Two-sided bounds on the ionization energies of fluoramine

Fluoramine, NH₂F, has the mirror plane yz, with z pointing from N to F and the NH₂ bisector tilted by ω from −z towards +y. It has N–H = 1.03 Å, N–F = 1.42 Å, ∠HNH = 104° and ω = 70°. Ĥ is the Coulomb Hamiltonian of 12 electrons (6 more are frozen) in 9 orbitals: 4a′² 1a″² 5a′² 6a′² 2a″² 7a′² of Hartree–Fock (RHF) in cc-pVDZ, and the 3 virtual combinations closest to the STO-3G space. Its rounded integrals define a finite-basis problem, not the continuum one. Energies are in eV, with totals counted from E(RHF) = −154.971 Eh. The Fock levels are 4a′ −30.68 (57% on N), 1a″ −19.89 (40% on N), 5a′ −18.83 (66% on F), 6a′ −17.66 (74% on F), 2a″ −15.67 (63% on F), 7a′ −12.57 (75% on N), 8a′ 10.21 (63% on N), 9a′ 14.81 (60% on H) and 3a″ 15.29 (58% on H). Percentages are uncertified weights of orbitals on sets of like atoms and, below, of vectors in excitations i → a of the RHF determinant (only the largest are listed).

ψ is the lowest of 1292 ¹A′ states (in Cs). Bound the vertical ionization energies I₁ ≤ I₂ ≤ …, counted within each symmetry, to ²A′ and ²A″ states of NH₂F⁺ in the same orbitals, with trial spaces of up to n + 1 holes and n particles (1h, 2h1p, …) and sharp floors under higher levels. Bounds are rounded outwards. Widths are taken from the printed bounds; other table entries, intermediate steps and diagnostics use unrounded values.

As exceptions, the intervals for I + ε and comparisons between bounds come from the printed numbers. In the tables, the Ritz value θ₁ is an upper bound, and so is rounded up.

A converged Temple bound fixes ψ's energy at −2.1596. Counted from there, Ritz values θ_j are upper bounds on I_j. Let W be the Gram matrix of their residuals, with W₁₁ = σ₁². Let β_m be level m + 1, rounded down after an untimed diagonalization and proved by a Cholesky factorization, so that I_(m+1) ≥ β_m. If θ_m < β_m, the eigenvalues of the m×m matrix θ_j δ_jk − W_jk/√((β_m − θ_j)(β_m − θ_k)) are lower bounds on I₁ to I_m (Lehmann; Temple for m = 1).

²A′ has 3048 states, beginning with 90% 7a′ hole, 58% 6a′ hole, 58% 5a′ hole and 64% 7a′² → 8a′, and β₁ = 15.68, β₂ = 17.60 and β₃ = 18.15. The bare 7a′ hole has θ = 12.572 + 2.160, and 43% of its variance is from 2h1p terms; its largest part is 10% 5a′ 6a′ → 8a′. At 3h2p, θ₁ = 11.083, θ₂ = 15.911, W₁₁ = 13.72, W₂₂ = 15.56 and |W₁₂| = 1.547. Temple gives I₁ ≥ 11.083 − 13.72/(15.68 − 11.083) ≈ 8.09. For m = 2 the diagonal is 11.083 − 13.72/6.517 = 8.98 and 15.911 − 15.56/1.689 = 6.70, and the coupling 1.547/√(6.517×1.689) = 0.466, so I₁ ≥ 6.60 and I₂ ≥ 9.06.
space | size | ms | θ₁ | σ₁ | I₁ ≥ (m = 1) | I₁ ≥ (m = 2) | I₁ ≥ (m = 3) | I₂ without β₁ | I₃ without β₂
1h | 4 | 28 | 14.74 | 12.8 | −158 | – | – | ≤ 19.83 | ≤ 21.00
2h1p | 60 | 28 | 12.49 | 8.49 | −10.07 | −136 | – | [−1.60, 17.14] | ≤ 18.87
3h2p | 408 | 40 | 11.09 | 3.70 | 8.09 | 6.60 | −2.51 | [9.06, 15.92] | [9.82, 17.73]
4h3p | 1312 | 320 | 10.95 | 1.74 | 10.30 | 10.49 | 10.51 | [14.26, 15.72] | [14.64, 17.63]
5h4p | 2388 | 2200 | 10.914 | 0.491 | 10.863 | 10.877 | 10.880 | [15.58, 15.70] | [17.46, 17.61]
6h5p | 2940 | 5100 | 10.9121 | 0.135 | 10.9082 | 10.9093 | 10.9095 | [15.6816, 15.6883] | [17.592, 17.605]
At 6h5p, m = 3 is 1.5 times as tight as Temple. At 3h2p, m = 3 is 4.5 times looser than Temple.

²A″ has 3000 states, beginning with 87% 2a″ hole, 78% 1a″ hole, 70% 2a″ 7a′ → 8a′ and 75% 2a″ 7a′ → 8a′, and β₁ = 18.26, β₂ = 19.16 and β₃ = 20.97. The bare 2a″ hole has θ = 15.669 + 2.160, and 39% of its variance is from 2h1p terms; its largest part is 13% 1a″ 6a′ → 8a′. At 3h2p, Temple gives I₁ ≥ 14.265 − 3.366²/(18.26 − 14.265) ≈ 11.42.
space | size | ms | θ₁ | σ₁ | I₁ ≥ (m = 1) | I₁ ≥ (m = 2) | I₁ ≥ (m = 3) | I₂ without β₁
1h | 2 | 19 | 17.83 | 12.2 | −327 | – | – | ≤ 22.06
2h1p | 54 | 31 | 15.53 | 8.44 | −10.52 | – | – | ≤ 19.74
3h2p | 396 | 38 | 14.27 | 3.37 | 11.42 | 2.92 | −36.02 | [12.40, 18.44]
4h3p | 1292 | 280 | 14.15 | 1.61 | 13.51 | 13.62 | 13.76 | [17.11, 18.29]
5h4p | 2358 | 2700 | 14.120 | 0.384 | 14.083 | 14.089 | 14.097 | [18.198, 18.263]
6h5p | 2898 | 4700 | 14.1184 | 0.123 | 14.1146 | 14.1153 | 14.1161 | [18.2591, 18.2612]
At 6h5p, m = 3 is 1.7 times as tight as Temple. At 3h2p, m = 3 is 18 times looser than Temple.

The best bounds, including those from β, compare with Koopmans' theorem (ε is the Fock level, as rounded) as follows, for the distinct tabulated levels enclosed to within 2 eV:
state | largest part | I | width/I | Koopmans' −ε | I + ε
1 ²A′ | 90% 7a′ hole | [10.9095, 10.9121] | 0.024% | 12.57 | [−1.6605, −1.6579]
1 ²A″ | 87% 2a″ hole | [14.1161, 14.1184] | 0.016% | 15.67 | [−1.5539, −1.5516]
2 ²A′ | 58% 6a′ hole | [15.6816, 15.6883] | 0.043% | 17.66 | [−1.9784, −1.9717]
3 ²A′ | 58% 5a′ hole | [17.60, 17.605] | 0.028% | 18.83 | [−1.230, −1.225]
2 ²A″ | 78% 1a″ hole | [18.26, 18.2612] | 0.0066% | 19.89 | [−1.6300, −1.6288]